A renormalized lower bound for a spin-½ chain with XYY, YYX and Z terms

Each site n ∈ ℤ has a spin ½, with Pauli matrices Xₙ, Yₙ, Zₙ, and

H = Σₙ [XₙYₙ₊₁Yₙ₊₂ + YₙYₙ₊₁Xₙ₊₂ − 0.75 Zₙ].

Bound the ground-state energy per site, e, by consistent marginals that a matrix-product tensor compresses.

Bounds are rounded outwards (lower ones down, upper ones up). Gaps come from the printed numbers.

Take the matrix-product state with A(↑) = [[15, 2], [−2, −3]] and A(↓) = [[−6, 8], [−8, −8]]. On the entries 11, 12, 22 of a symmetric M, its transfer map M → ΣAMAᵀ is [[261, −36, 68], [18, −65, −70], [68, 140, 73]], with leading eigenvalue 282.92. Contracting with the left and right fixed points [[0.760, 0.009], [0.009, 0.240]] and [[0.760, −0.009], [−0.009, 0.240]] (shown rounded) gives ⟨XₙYₙ₊₁Yₙ₊₂⟩ = −0.40621, ⟨YₙYₙ₊₁Xₙ₊₂⟩ = −0.40621 and ⟨Zₙ⟩ = 0.45891, so e ≤ −1.1566. Bond dimension χ = 48 gives e ≤ −1.3130. The best product state found has −0.8953, which puts the correlation energy at about 0.4177. Gaps to −1.3130, in brackets below, are fractions of that.

Minimizing the energy over density matrices of a window whose left and right marginals agree gives e ≥ −2.13601 on 3 sites (197%), −1.525 on 4 (51%), −1.377 on 5 (15%), −1.377 on 6 (15%) and −1.3228 on 7 (2.3%), the last in 4 s.

Beyond six sites, keep only ω = (1⊗W⊗1)ρ(1⊗W⊗1)ᵀ, of side 4χ², where W sends the inner spins to the product of their matrices: ↑↑ → [[221, 24], [−24, 5]], ↑↓ → [[−106, 104], [36, 8]], ↓↑ → [[−106, −36], [−104, 8]], ↓↓ → [[−28, −112], [112, 0]], and so on. If R and L multiply in one more spin's matrix on the right and on the left, the next length's ω′ ⪰ 0 has tr_right ω′ = (1⊗R)ω(1⊗R)ᵀ and tr_left ω′ = (L⊗1)ω(L⊗1)ᵀ. The true state meets all these conditions whatever the tensor, so each entry below is a lower bound on e. A column ends when it stalls, closes the gap or grows costly.

sites | side of ρ | the tensor above | a χ = 3 tensor with energy −1.3070 | a χ = 4 tensor with energy −1.3076
8 | 256 | −1.339 (6.2%), 0.2 s | −1.324 (2.6%), 0.8 s | −1.3229 (2.4%), 6 s
12 | 4096 | −1.338 (6.0%), 0.4 s | −1.3188 (1.4%), 2 s | −1.3178 (1.1%), 18 s
16 | 65536 | −1.338 (6.0%), 0.6 s | −1.3184 (1.3%), 3 s | −1.3174 (1.1%), 22 s
24 | 2²⁴ | not run | −1.3184 (1.3%), 6 s | −1.3174 (1.1%), 54 s

Compression leaves a gap of 0.0044 at best in this table, 2.2 times smaller than the 0.0098 of seven full sites. A random χ = 2 tensor gives −1.353 (9.6%) on 12 sites. Altogether −1.3174 ≤ e ≤ −1.3130. The lower bound comes from the table's entry for 24 sites and χ = 4, and the upper from the state with χ = 48, by separate certificates that are not printed.

uncertified mean | optimum on 24 sites, χ = 4 | a trial state of large χ
XₙYₙ₊₁Yₙ₊₂ | −0.4241 | −0.4172
YₙYₙ₊₁Xₙ₊₂ | −0.4241 | −0.4172
Zₙ | 0.6256 | 0.6383